The one-dimensional exponential model of N³⁺

Four electrons on a continuous line repel by w(r) = exp(−r/2), in atomic units. A nucleus of charge 7 attracts each with v(x) = −7 exp(−|x|/2). E is the lowest singlet, and E′ the lowest triplet.

Bounds, including those on v, orbital energies and Onsager's cost, are rounded outwards (lower ones down, upper ones up). Gaps and the percentage recovered come from the printed numbers.

Cutting the line at ±8 with Neumann conditions can only lower E, and v ≥ −0.129 outside. With one, two, three or four electrons out there, their repulsion dropped and the rest bounded as below, the energy is at least −12.121 − 0.129 = −12.250, −9.857 − 2 × 0.129 = −10.115, −5.311 − 3 × 0.129 = −5.698 or −4 × 0.129 = −0.516. So a lower bound for |x| < 8 holds on the whole line, up to −12.250.

At the nucleus, v(0) = −7. Inside the cuts, orbitals 1 to 6 have energies of at least −5.311, −3.407, −2.380, −1.584, −1.038, −0.619. Dropping w gives E ≥ −2 × 5.311 − 2 × 3.407 = −17.436.

Onsager: w is positive definite, so the four electrons with countercharge 2.7 at 0 have energy ≥ 0, self-terms included. In place of their repulsion, v becomes −4.3 exp(−|x|/2), at a cost of ½(4 + 2.7²)w(0) ≤ 5.645. The new levels inside the cuts give E ≥ −2 × 3.102 − 2 × 1.789 − 5.645 = −15.427, recovering 56% of w's effect (about 3.60).

A preliminary trial state gives E ≤ −13.83. Bazley's inequality w ≥ P[P(w + c)⁻¹P]⁻¹P − c holds for any projection P and shift c > 0. If P keeps the orbital products with energy under the cutoff −13.83 + 6c, all others stay at or above −13.83, and a finite matrix gives the bound. Projected singly, the pairs in the orbitals (1,1,2,2), even or odd under exchange, would trade means for harmonic means:
pair | number | ⟨w⟩ | 1/⟨1/(w + 0.2)⟩ − 0.2
(1,1) even | 1 | 0.771 | 0.744
(1,2) odd | 3 | 0.627 − 0.077 ≈ 0.550 | 0.520
(1,2) even | 1 | 0.627 + 0.077 ≈ 0.704 | 0.663
(2,2) even | 1 | 0.590 | 0.514
First order is about −17.436 + 0.771 + 3 × 0.550 + 0.704 + 0.590 ≈ −13.721. The cutoff −12.63 keeps 31 singlets and gives −13.862. The best trial state's main configurations in the first eight orbitals have these uncertified weights.
orbitals | energy | in that matrix's lowest state | in the best trial state
(1,1,2,2) | −2 × 5.311 − 2 × 3.407 = −17.436 | 0.9334 | 0.9291
(1,1,2,4) | −2 × 5.311 − 3.407 − 1.584 = −15.613 | 0.0508 | 0.0538
(1,2,2,3) | −5.311 − 2 × 3.407 − 2.380 = −14.505 | 0.0074 | 0.0080
(1,1,3,3) | −2 × 5.311 − 2 × 2.380 = −15.382 | 0.0076 | 0.0078
(1,1,2,6) | −2 × 5.311 − 3.407 − 0.619 = −14.648 | 0.0004 | 0.0005
all others | – | 0.0004 | 0.0008

Rayleigh–Ritz with walls at ±8 gives upper bounds, and gaps are relative to w's effect, 3.60.
c | cutoff | Neumann states | lower | upper | gap | time
0.2 | −12.63 | 31 | −13.862 | −13.837 | 0.69% | 0.16 s
0.5 | −10.83 | 88 | −13.8474 | −13.8375 | 0.28% | 0.22 s
1 | −7.83 | 371 | −13.8416 | −13.8381 | 0.097% | 0.45 s
1.5 | −4.83 | 1162 | −13.8400 | −13.8383 | 0.047% | 2.1 s
At the fixed cutoff −7.83, c = 0.05 gives −13.8470, c = 0.5 gives −13.8431, c = 1 gives −13.8416 and c = 1.1 gives only the omitted states' −7.83 − 6 × 1.1 = −14.43. Altogether −13.8400 ≤ E ≤ −13.8383.

The same method encloses the other state.
state | bound without w (inside the cuts) | main orbitals and weight | lower | upper | minus E
lowest triplet | −16.409 | (1,1,2,3), 90% | −13.2416 | −13.2386 | [0.5967, 0.6014]

Heavier nuclei give:
nuclear charge | E | E′ − E
8 | [−16.6746, −16.6707] | [0.7351, 0.7423]
9 | [−19.5632, −19.5611] | [0.8681, 0.8739]
11 | [−25.4776, −25.4762] | [1.1221, 1.1254]